Quantum free energy of two quartic wells joined by a spring at T = 1/2

With ħ and Boltzmann's constant 1, H = (p_x² + p_y²)/2 + V on the whole plane, and V = (x − y)² + (1/4)x⁴ + (1/10)y⁴. Bound F = −T ln Z, where Z = tr e^(−H/T).

Bounds are rounded outwards (lower ones down, upper ones up), and the gaps between them come from the printed numbers, unless stated otherwise.

Expanded, V = (1/4)x⁴ + (1/10)y⁴ + x² − 2xy + y².

Take a Gaussian state centred at 0 with covariances [7/16, 1/4; 1/4, 1/2] in position and [16/17, −5/17; −5/17, 15/17] in momentum. By Wick, ⟨x⁴⟩ ≈ 0.5742, ⟨y⁴⟩ ≈ 0.7500, ⟨x²⟩ ≈ 0.4375, ⟨xy⟩ ≈ 0.2500 and ⟨y²⟩ ≈ 0.5000, so ⟨H⟩ ≈ 0.91176 + 0.14355 + 0.07500 + 0.43750 − 0.50000 + 0.50000 ≈ 1.5678. The covariances' product has eigenvalues (n + ½)² = (48 − √154)/136, (48 + √154)/136, and those Bose occupations give the entropy S = Σ[(n + 1)ln(n + 1) − n ln n] ≈ 0.5413. Any state has ⟨H⟩ − TS ≥ F (Gibbs–Bogoliubov), so F ≤ 1.2972.

Oscillator states |n,m⟩ of frequencies 5/3 and 5/3 have ⟨H⟩ = (27/200)n² + (27/500)m² + (941/600)n + (2231/1500)m + 9167/6000, whose lowest values are 1.528, 3.069, 3.231, 4.719, 4.773, 5.205. By Peierls's inequality their Boltzmann factors sum to at most Z, so all those with n, m ≤ 17 together give F ≤ 1.4880.

From below, V = (4/3)x² − 2xy + (17/15)y² − 7/45 + P with P = (1/4)(x² − 2/3)² + (1/10)(y² − 2/3)² ≥ 0. Dropping P lowers every level, and leaves a harmonic well with floor −7/45, Hessian [8/3, −2; −2, 34/15] and ω² = (37 − 3√101)/15, (37 + 3√101)/15. The floor plus Σ T ln(2 sinh(ω/2T)), about −0.1556 + 0.1881 + 1.0506, gives F ≥ 1.0831.

Golden–Thompson, tr e^(A+B) ≤ tr e^A e^B, puts F above its classical value: Z ≤ (T/2π) ∫e^(−V/T). The first factor is 0.07958, and interval arithmetic puts the integral at most 2.2973, so F ≥ 0.8496.

Jensen's inequality for paths about their centroid (Feynman–Hibbs) smears V with variance 1/(12T) = 1/6 into (1/4)x⁴ + (1/10)y⁴ + (5/4)x² − 2xy + (11/10)y² + 29/80. The same formula then bounds Z from below, with an integral of at least 0.8615, so F ≤ 1.3401.

Another split, picked for its gap in a larger basis, is V = (5/2)x² − 2xy + (9/5)y² − 77/20 + P with P = (1/4)(x² − 3)² + (1/10)(y² − 4)². Now keep P, and let Π project on the harmonic well's states of few quanta. The levels of ΠHΠ bound F from above. Replacing P by the smaller PΠ(ΠPΠ)⁻¹ΠP (Bazley–Fox) bounds it from below, and changes only finitely many harmonic levels, so the rest sum exactly. Gaps are relative to the estimated mean energy above V's minimum, Δ ≈ 1.58.
quanta | states | F ≥ | F ≤ | gap/Δ | time
1 | 3 | 0.708 | 1.398 | 44% | <0.01 s
2 | 6 | 1.202 | 1.310 | 6.8% | <0.01 s
4 | 15 | 1.2798 | 1.2820 | 0.14% | <0.01 s
6 | 28 | 1.28050 | 1.28073 | 0.015% | <0.01 s
8 | 45 | 1.280545 | 1.280561 | 0.0010% | 0.01 s
12 | 91 | 1.2805486 | 1.2805488 | 1.3×10⁻⁵% | 0.04 s
With 15 states the first levels lie in [1.3800, 1.3804], [2.232, 2.239], [3.283, 3.292], [3.562, 3.566], [4.31, 4.62], [4.60, 4.71]. With the first split, 45 states would leave an unrounded gap of 0.050% of Δ. That split's harmonic bound beats the first row's lower bound.

These are the bounds on F over a range of temperatures, with each simple method's parameters chosen anew.
T | harmonic: F ≥ | classical: F ≥ | 91 states | Gaussian: F ≤ | Peierls: F ≤ | Hibbs: F ≤
1 | 0.449 | 0.515 | [0.778, 0.779] | 0.818 | 1.103 | 0.790
1/2 | 1.083 | 0.849 | [1.280, 1.281] | 1.298 | 1.488 | 1.341
1/4 | 1.227 | 0.722 | [1.371, 1.372] | 1.382 | 1.526 | 1.651
1/8 | 1.248 | 0.510 | [1.379, 1.380] | 1.389 | 1.527 | 2.447